The Hartree–Fock weight in the phenoxyl radical, from energy moments

The phenoxyl radical, C₆H₅O, is the planar ring C(O)–CH–CH–CH–CH–CH, numbered 1 to 6 in that order, with O7 on C1. The ring atoms lie on a circle in the yz plane, with z pointing from its centre to C1 and numbers increasing from +z towards +y, and outside bonds are radial. Its bonds, and their symmetric copies, are C1–C2 = 1.45, C2–C3 = 1.38, C3–C4 = 1.41, C1–O7 = 1.25 and C–H = 1.09 Å. Ĥ is the Coulomb Hamiltonian of 7 π electrons (42 more are frozen) in 7 orbitals: π₁² π₂² π₃² π₄¹ of Hartree–Fock (ROHF) in cc-pVDZ, and the 3 virtual π combinations closest to the STO-3G space. Its rounded integrals define a finite-basis problem, not the continuum one. Energies are in mEh, with totals counted from E(ROHF) = −304.957 Eh. The spin-averaged Fock levels are π₁ −541 (31% on C1), π₂ −428 (35% on C4), π₃ −359 (26% each on C3 and C5), π₄ −171 (62% on O7), π₅ 233 (26% each on C2 and C6), π₆ 247 (35% on C4) and π₇ 450 (19% on C1). Percentages are uncertified weights of orbitals on atoms and, below, of vectors in excitations i → a of the ROHF determinant (only the largest are listed).

ψ is the lowest of 404 ²B₁ states (in C₂v), with energy E₀. Bound w = |⟨Φ|ψ⟩|², for the ROHF determinant Φ, from its Lanczos coefficients a_k (diagonal) and b_k, which encode its energy moments, and a sharp floor under the second level. Bounds are rounded outwards. Widths are taken from the printed bounds; other table entries, intermediate steps and diagnostics use unrounded values.

As exceptions, (V/D)², the share of the variance and the share of the slack come from the printed numbers.

The second ²B₁ level (48% π₂ → π₄), rounded down, is β = 53. A verified Cholesky factorization of Ĥ − β plus a rank-one term proves that only ψ lies below it (this step needs the whole matrix, and is not timed below). So w is Φ's whole weight below 53. These are the heaviest excitations in ψ, each with the norm V and mean energy D of its part of ĤΦ, and the first-order weight (V/D)² (all uncertified):
excitation | coupling V | energy D | (V/D)² | weight in ψ
π₂ → π₆ | 74 | 497 | 0.022 | 0.039
π₄ → π₆ | 0 | – | 0 | 0.016
π₃ → π₅ | 27 | 309 | 0.0076 | 0.015
π₃² → π₅² | 79 | 694 | 0.013 | 0.014
π₂ π₃ → π₅ π₆ | 71 | 847 | 0.0070 | 0.0097

Their V² make up 31% of the variance, b₁² = 239.27². With a₁ = 0, Cantelli's inequality gives w ≥ 53²/(53² + 239.27²) ≈ 0.046. Next, a₂ = 786.61, so the Ritz values are 393.305 ∓ √(393.305² + 239.27²) = −67.06 and 853.67. As E₀ is below the first, averaging (Ĥ − 853.67)² in Φ gives w ≤ (239.27² + 853.67²)/920.73² ≈ 0.928 (Gauss). For the other side, the pivots of the Lanczos matrix minus β start from d₁ = −53, with d₂ = 786.61 − 53 + 239.27²/53 = 1813.8. Closing the chain with a* = β + b₂²/d₂ = 53 + 416.80²/1813.8 = 148.8 makes β an eigenvalue, with the levels −154.9, 53 and 1037.3 (Gauss–Radau) and the lowest eigenvector (1, −0.6475, 0.8886). No spectrum with these moments has less weight below β (Chebyshev–Markov–Stieltjes), so w ≥ 1/(1 + 0.6475² + 0.8886²) ≈ 0.452.

Repeating this for 10 steps (0.5 ms to find a_k and b_k), the lowest levels also enclose E₀ (Lehmann, Ritz). The last column uses the uncertified w = 0.8258:
k | a_k | b_k | d_k | a* | E₀ ≥ | E₀ ≤ | w ≥ | w ≤ | width/(1 − w)
1 | 0 | 239 | −53 | −1027 | −1080.3 | 0 | 0.046 | 1 | 5.5
2 | 787 | 417 | 1814 | 149 | −155.0 | −67.0 | 0.452 | 0.928 | 2.7
3 | 1098 | 640 | 950 | 485 | −104.5 | −79.6 | 0.679 | 0.890 | 1.2
4 | 1480 | 733 | 995 | 592 | −92.4 | −83.9 | 0.776 | 0.868 | 0.53
5 | 1367 | 708 | 775 | 700 | −89.3 | −85.9 | 0.809 | 0.854 | 0.26
6 | 1365 | 766 | 665 | 935 | −88.6 | −86.9 | 0.819 | 0.843 | 0.14
7 | 1581 | 757 | 646 | 940 | −88.24 | −87.57 | 0.823 | 0.836 | 0.075
8 | 1663 | 847 | 722 | 1045 | −88.14 | −87.83 | 0.8247 | 0.8308 | 0.035
9 | 1668 | 816 | 623 | 1122 | −88.10 | −87.97 | 0.8253 | 0.8282 | 0.017
10 | 1795 | 857 | 672 | 1145 | −88.083 | −88.033 | 0.8256 | 0.8269 | 0.0075

At k = 3, 70% of the slack is in the lower bound, whose spectrum puts 0.25 at 53. The true second level has 0.044, and the heaviest excited levels have 0.044 at 53 (48% π₂ → π₄), 0.018 at 210 (36% π₃ → π₅) and 0.014 at 473 (18% π₁ → π₆), uncertified. Lowering β to −18 or −60 would leave w ≥ 0.374 or 0.042. Knowing E₀ = −88.08 would give Eckart's w ≥ 53/141.08 ≈ 0.375, and Gordon's w ≤ 1/(1 + (88.08/239.27)²) ≈ 0.881, and then [0.754, 0.852] at k = 2, [0.806, 0.840] at k = 3 and [0.820, 0.833] at k = 4.